Density-matrix bounds for the glyoxal radical anion (OCHCHO⁻) as the C1–O1 bond stretches, (7e, 7o)

The model geometry is planar C2h, with these bond lengths in Å: C1–O1, C2–O2 1.26; C1–C2 1.43; C1–H1, C2–H2 1.12. Angles: O1–C1–C2 127°, H1–C1–C2 112°. Dihedral: O1–C1–C2–O2 180°. From there C1–O1 is set to r = 1.1, 1.26, 1.5, 1.8, 2.1, 2.5 and 3.1 Å, the pieces moving rigidly. At each point H is the Coulomb Hamiltonian of 7 electrons in the 7 natural orbitals of a ²A″ CASSCF/cc-pVDZ solution, with 12 inner orbitals (11 a′, 1 a″) kept full. This finite model is defined by its integrals in double precision, and its lower bounds say nothing about the continuum.

Orbitals at 1.26 Å (Cs labels; main atomic weights):
1 (a′): σ(C1–C2); C2 2p 30%, C1 2p 24%, C1 2s 23%
2 (a′): σ(C1–O1); O1 2p 57%, C1 2p 32%
3 (a″): π(C1–O1); O1 2p 60%, C1 2p 36%
4 (a″): π*(C–O); C2 2p 31%, O1 2p 26%, O2 2p 22%
5 (a″): π*(C1–O1, C1–C2); C1 2p 39%, C2 2p 29%, non-valence 12%
6 (a′): σ*(C1–O1); C1 2s 32%, O1 2p 22%, C1 2p 21%
7 (a′): σ*(C1–C2); C1 2p 38%, C2 2p 21%, C2 2s 20%

E(r) is H's lowest doublet eigenvalue, in millihartree (mEh) from −226.594 hartree. The correlation energy will mean its depth below Φ, the high-spin determinant of these orbitals with most weight in that state. How do the lower bounds hold up along this path, and what do they prove about its shape?

Energy bounds are rounded outwards (lower ones down, upper ones up). The gaps and percentages that follow come from the printed numbers.

⟨H⟩ is linear in the one- and two-electron density matrices (the moments), so its minimum under conditions that every state obeys is a lower bound, here certified in interval arithmetic. The minimizing moments are called the optimum. With annihilators a, occupations n = a†a and their total N, ⟨B†B⟩ ≥ 0 for any linear combination B of monomials aa (D), a†a† (Q) or a†a (G). For aaa (T1) or a†aa (T2), the three-electron terms cancel in ⟨B†B + BB†⟩ ≥ 0. With S_z = S = 1/2, the sum rules are ⟨X(N↑ − 4)⟩ = ⟨X(N↓ − 3)⟩ = ⟨XS₊⟩ = 0 for X = 1 or a†a.

Full CI gives the trial state Ψ (²A″), which is numerically exact, so the gaps below are the lower bounds' own slack.
r | natural occupations | weight of Φ | correlation energy | E ≤
1.1 Å | 1.99 1.98 1.97 1.00 0.03 0.02 0.01 | 0.97 | 73.2 | −42.332
1.26 Å | 1.98 1.98 1.96 1.00 0.04 0.02 0.01 | 0.95 | 87.6 | −87.430
1.5 Å | 1.98 1.95 1.94 1.01 0.05 0.04 0.02 | 0.93 | 107 | −51.672
1.8 Å | 1.98 1.93 1.90 1.02 0.10 0.05 0.02 | 0.90 | 114 | 16.655
2.1 Å | 1.98 1.94 1.81 1.01 0.20 0.05 0.02 | 0.85 | 127 | 65.204
2.5 Å | 1.98 1.94 1.57 1.00 0.44 0.06 0.02 | 0.71 | 170 | 100.918
3.1 Å | 1.98 1.93 1.23 1.00 0.77 0.07 0.02 | 0.49 | 255 | 117.459
At 3.1 Å, Φ is a poor reference. It may lie well above the Hartree–Fock determinant, which would make the relative gaps there look smaller.

Lower bounds, with each gap as a share of the correlation energy:
r | DQ | DQG | DQG+T1 | DQG+T1+T2
1.1 Å | −229.8 (256%) | −47.40 (6.9%) | −43.494 (1.6%) | −42.460 (0.17%)
1.26 Å | −325 (271%) | −93.79 (7.3%) | −89.199 (2.0%) | −87.706 (0.32%)
1.5 Å | −390 (316%) | −61.12 (8.8%) | −55.11 (3.2%) | −52.388 (0.67%)
1.8 Å | −531 (480%) | 3.32 (12%) | 11.58 (4.5%) | 15.806 (0.74%)
2.1 Å | −644 (558%) | 49.81 (12%) | 60.38 (3.8%) | 64.551 (0.51%)
2.5 Å | −725 (486%) | 83.29 (10%) | 95.34 (3.3%) | 100.232 (0.40%)
3.1 Å | −794 (357%) | 97.0 (8.0%) | 110.42 (2.8%) | 116.688 (0.30%)
mean seconds | 0.4 | 0.6 | 1.2 | 8.5

Next is the DQG optimum, uncertified. An eigenvalue is the least value of a condition's mean square over B with coefficients of norm 1 (– if above −10⁻⁵).
r | DQG gap | largest difference from Ψ's occupations | T1 eigenvalue | T2 eigenvalue | gap closed by T1
1.1 Å | 5.068 | 0.0042 | −0.0028 | −0.0042 | 77%
1.26 Å | 6.36 | 0.0066 | −0.0039 | −0.0057 | 72%
1.5 Å | 9.448 | 0.012 | −0.0065 | −0.0094 | 64%
1.8 Å | 13.335 | 0.028 | −0.014 | −0.018 | 62%
2.1 Å | 15.394 | 0.059 | −0.024 | −0.028 | 69%
2.5 Å | 17.628 | 0.11 | −0.037 | −0.046 | 68%
3.1 Å | 20.459 | 0.16 | −0.038 | −0.033 | 66%

At 1.26 Å, Ψ has the leading weights |2221000⟩ 0.952, |2211100⟩ 0.0096, |2201200⟩ 0.0058 (digits are occupations of that point's natural orbitals, in order). The DQG optimum violates T1, for example on orbitals 2 [σ(C1–O1)], 6 [σ*(C1–O1)] and 7 [σ*(C1–C2)]. For B = a₇↓a₆↓a₂↓ (braces are anticommutators), {B†, B} = n₂↓n₆↓n₇↓ + (1−n₂↓)(1−n₆↓)(1−n₇↓) = 1 − n₂↓ − n₆↓ − n₇↓ + n₂↓n₆↓ + n₂↓n₇↓ + n₆↓n₇↓ has the mean 0.0005 in Ψ, but −0.0014 in that optimum. Alone, this inequality gives E ≥ −93.76, closing 0.5% of the gap.

That optimum also violates T2, for example on orbitals 2 [σ(C1–O1)], 6 [σ*(C1–O1)] and 7 [σ*(C1–C2)]. Take B₁ = a†₆↓a₇↑a₂↑ and B₂ = a†₆↓a₆↑a₂↑.
rounded mean of | Ψ | DQG
{B₁†, B₁} = n₂↑(1−n₆↓)n₇↑ + (1−n₂↑)n₆↓(1−n₇↑) = n₆↓ − n₂↑n₆↓ + n₂↑n₇↑ − n₆↓n₇↑ | 0.0080 | 0.0062
{B₂†, B₂} = n₂↑n₆↑(1−n₆↓) + (1−n₂↑)(1−n₆↑)n₆↓ | 0.0027 | 0.0009
{B₁†, B₂} = [n₂↑(1−n₆↓) − (1−n₂↑)n₆↓]a†₇↑a₆↑ = (n₂↑ − n₆↓)a†₇↑a₆↑ | 0.0034 | 0.0036
In the last column the cross term's size exceeds the Cauchy–Schwarz limit √(0.0062×0.0009) = 0.0024. For B = B₁ − 2B₂, ⟨B†B + BB†⟩ = 0.0062 + 4×0.0009 − 4×0.0036 = −0.0046, against 0.0052 in Ψ. Alone, this 2×2 block gives E ≥ −93.76, closing 0.5% of the gap.

At 3.1 Å, where the DQG gap is largest in mEh, Ψ has the leading weights |2221000⟩ 0.486, |2201200⟩ 0.264, |2211100⟩ 0.201. The DQG optimum violates T1, for example on orbitals 3 [σ(C1–O1)], 4 [O1 2pπ] and 5 [σ*(C1–O1)]. Take B₁ = a₅↓a₄↓a₄↑ and B₂ = a₄↓a₄↑a₃↓.
rounded mean of | Ψ | DQG
{B₁†, B₁} = n₄↑n₄↓n₅↓ + (1−n₄↑)(1−n₄↓)(1−n₅↓) = 1 − n₄↑ − n₄↓ − n₅↓ + n₄↑n₄↓ + n₄↑n₅↓ + n₄↓n₅↓ | 0.000 | 0.039
{B₂†, B₂} = n₃↓n₄↑n₄↓ + (1−n₃↓)(1−n₄↑)(1−n₄↓) | 0.000 | 0.022
{B₁†, B₂} = [n₄↑n₄↓ − (1−n₄↑)(1−n₄↓)]a†₅↓a₃↓ = −(1 − n₄↑ − n₄↓)a†₅↓a₃↓ | 0.000 | 0.055
In the last column the cross term's size exceeds the Cauchy–Schwarz limit √(0.039×0.022) = 0.029. For B = B₁ − B₂, ⟨B†B + BB†⟩ = 0.039 + 0.022 − 2×0.055 = −0.049, against 0.000 in Ψ. Alone, this 2×2 block gives E ≥ 97.74, closing 3.6% of the gap.

That optimum also violates T2, for example on orbitals 2 [π(C1–C2)], 3 [σ(C1–O1)], 4 [O1 2pπ] and 5 [σ*(C1–O1)]. Take B₁ = a†₄↑a₃↓a₂↓ and B₂ = a†₄↑a₅↓a₂↓.
rounded mean of | Ψ | DQG
{B₁†, B₁} = n₂↓n₃↓(1−n₄↑) + (1−n₂↓)(1−n₃↓)n₄↑ = n₄↑ + n₂↓n₃↓ − n₂↓n₄↑ − n₃↓n₄↑ | 0.010 | 0.047
{B₂†, B₂} = n₂↓(1−n₄↑)n₅↓ + (1−n₂↓)n₄↑(1−n₅↓) | 0.016 | 0.038
{B₁†, B₂} = [n₂↓(1−n₄↑) − (1−n₂↓)n₄↑]a†₃↓a₅↓ = (n₂↓ − n₄↑)a†₃↓a₅↓ | −0.007 | −0.054
In the last column the cross term's size exceeds the Cauchy–Schwarz limit √(0.047×0.038) = 0.042. For B = B₁ + B₂, ⟨B†B + BB†⟩ = 0.047 + 0.038 − 2×0.054 = −0.023, against 0.012 in Ψ. Alone, this 2×2 block gains next to nothing.

One point's lower bound and another's upper bound enclose E(3.1 Å) − E(1.26 Å), which the trial energies put at 204.889.
conditions | at least | at most | width over that
DQG | 97.0 − (−87.430) = 184.43 | 117.459 − (−93.79) = 211.249 | 13%
DQG+T1 | 110.42 − (−87.430) = 197.85 | 117.459 − (−89.199) = 206.658 | 4.3%
DQG+T1+T2 | 116.688 − (−87.430) = 204.118 | 117.459 − (−87.706) = 205.165 | 0.51%
DQG proves that 1.26 Å is the lowest of these points in this orbital space, whereas DQ cannot rule out 1.1 Å, 1.5 Å, 1.8 Å, 2.1 Å, 2.5 Å or 3.1 Å.